The scattering parameter of the Pöschl–Teller potential in two dimensions, |m| = 1, bounded by its Born series

In the continuum in two dimensions, H = −∇² + g v(r) (ħ = 1, mass ½), with v(r) = sech²(r). At zero energy and |m| = 1 the radial function R approaches r − a/r. How tightly do N Born terms confine a at g = 8 and g = −4, and what changes with |m| = 2?

Bounds are rounded outwards (lower ones down, upper ones up), as is the limit on the eigenvalues x, but coefficients in formulas go to the nearest. Percentages, except shares of μ, come from the printed numbers.

In the Born series a = m₀g − m₁g² + m₂g³ − …, each order inserts v and the zero-energy Green function min(r, s)/(2 max(r, s)) once more. Piecewise Taylor polynomials enclose these nested integrals in 0.5 s:

m₀ = ∫ r³ v dr/2 ≈ 0.6761570
m₁ ≈ 0.09995687, m₂ ≈ 0.01844866, m₃ ≈ 0.003553635, m₄ ≈ 0.0006917162, m₅ ≈ 0.0001350205, m₆ ≈ 0.00002637602

These are moments of a positive measure μ on the eigenvalues x of the Birman–Schwinger kernel K = √v (−∇²)⁻¹ √v, and a = ∫ g dμ/(1 + gx). Here Tr K ≈ 0.34657 and Tr K² ≈ 0.042422, which exceeds each x², so 0 < x < 1/4.8. For g > −4.8, Jensen's inequality for dμ shows that 0.676157g/(1 + 0.147831g) is below a for repulsion and above it for attraction. For x dμ it gives a ≤ 0.676157g − 0.0999569g²/(1 + 0.184566g). For (1 − 4.8x)dμ, whose mean is (m₁ − 4.8m₂)/(m₀ − 4.8m₁) ≈ 0.0580724, it gives a ≥ 0.272254g/(1 + 0.0580724g) + 0.403903g/(1 + 5g/24). With m₀m₂ − m₁² ≈ 0.0024828, m₀m₃ − m₁m₂ ≈ 0.00055875 and m₁m₃ − m₂² ≈ 0.000014857, the two-point Gauss rule sharpens the first formula to (0.676157g + 0.0522092g²)/(1 + 0.225045g + 0.00598409g²). Decimals are shown rounded, while these formulas, the Born sums and the bounds use unrounded ones. The tables use such rules for N moments, fixing nodes at the ends of the range as needed (Radau, Lobatto), and gaps are relative to a as found by direct integration.

At g = 8 the series diverges, its radius being below m₀/m₁ ≈ 6.764:
N | Born sum | lower | upper | gap
1 | 5.409 | 2.02 | 5.41 | 123%
2 | −0.9880 | 2.47 | 3.02 | 20%
3 | 8.458 | 2.698 | 2.827 | 4.7%
4 | −6.098 | 2.7488 | 2.780 | 1.1%
5 | 16.57 | 2.7519 | 2.75590 | 0.15%
6 | −18.83 | 2.755079 | 2.75555 | 0.017%
7 | 36.49 | 2.755099 | 2.7551291 | 0.0011%
Direct integration (uncertified) gives 2.7551257, so the upper bound has 80% of the slack at N = 4.

At g = −4 the sector has no bound state, since 4 < 4.8:
N | Born sum | lower | upper | gap
1 | −2.705 | −16.23 | −2.70 | 140%
2 | −4.304 | −12.31 | −6.61 | 59%
3 | −5.485 | −11.12 | −8.81 | 24%
4 | −6.394 | −10.52 | −9.558 | 10%
5 | −7.103 | −9.87 | −9.6282 | 2.5%
6 | −7.656 | −9.661 | −9.63429 | 0.28%
7 | −8.088 | −9.6358 | −9.634543 | 0.013%
Direct integration (uncertified) gives −9.634555, so the four-term sum misses by 34% and the Gauss rule by 0.79%.

With |m| = 2, R approaches r² − a/r²:
m₀ = ∫ r⁵ v dr/4 ≈ 1.822725
m₁ ≈ 0.04993293, m₂ ≈ 0.002603200, m₃ ≈ 0.0001604681
Now Tr K ≈ 0.17329 and Tr K² ≈ 0.0060714, so 0 < x < 1/12.8. For g > −12.8, 1.44278g/(1 + 0.0140353g) + 0.379943g/(1 + 5g/64) ≤ a ≤ 1.82272g − 0.0499329g²/(1 + 0.0521339g). At g = 8 that is 12.247 ≤ a ≤ 12.327, around the integrated 12.2858, a gap of 0.65% instead of 4.7%. The Gauss rule (1.82272g + 0.0816167g²)/(1 + 0.0721720g + 0.000548936g²) gives a ≥ 12.2822. Numerically, the largest x is 1/14.73 instead of 1/5.117, and its share of μ 26% instead of 70%.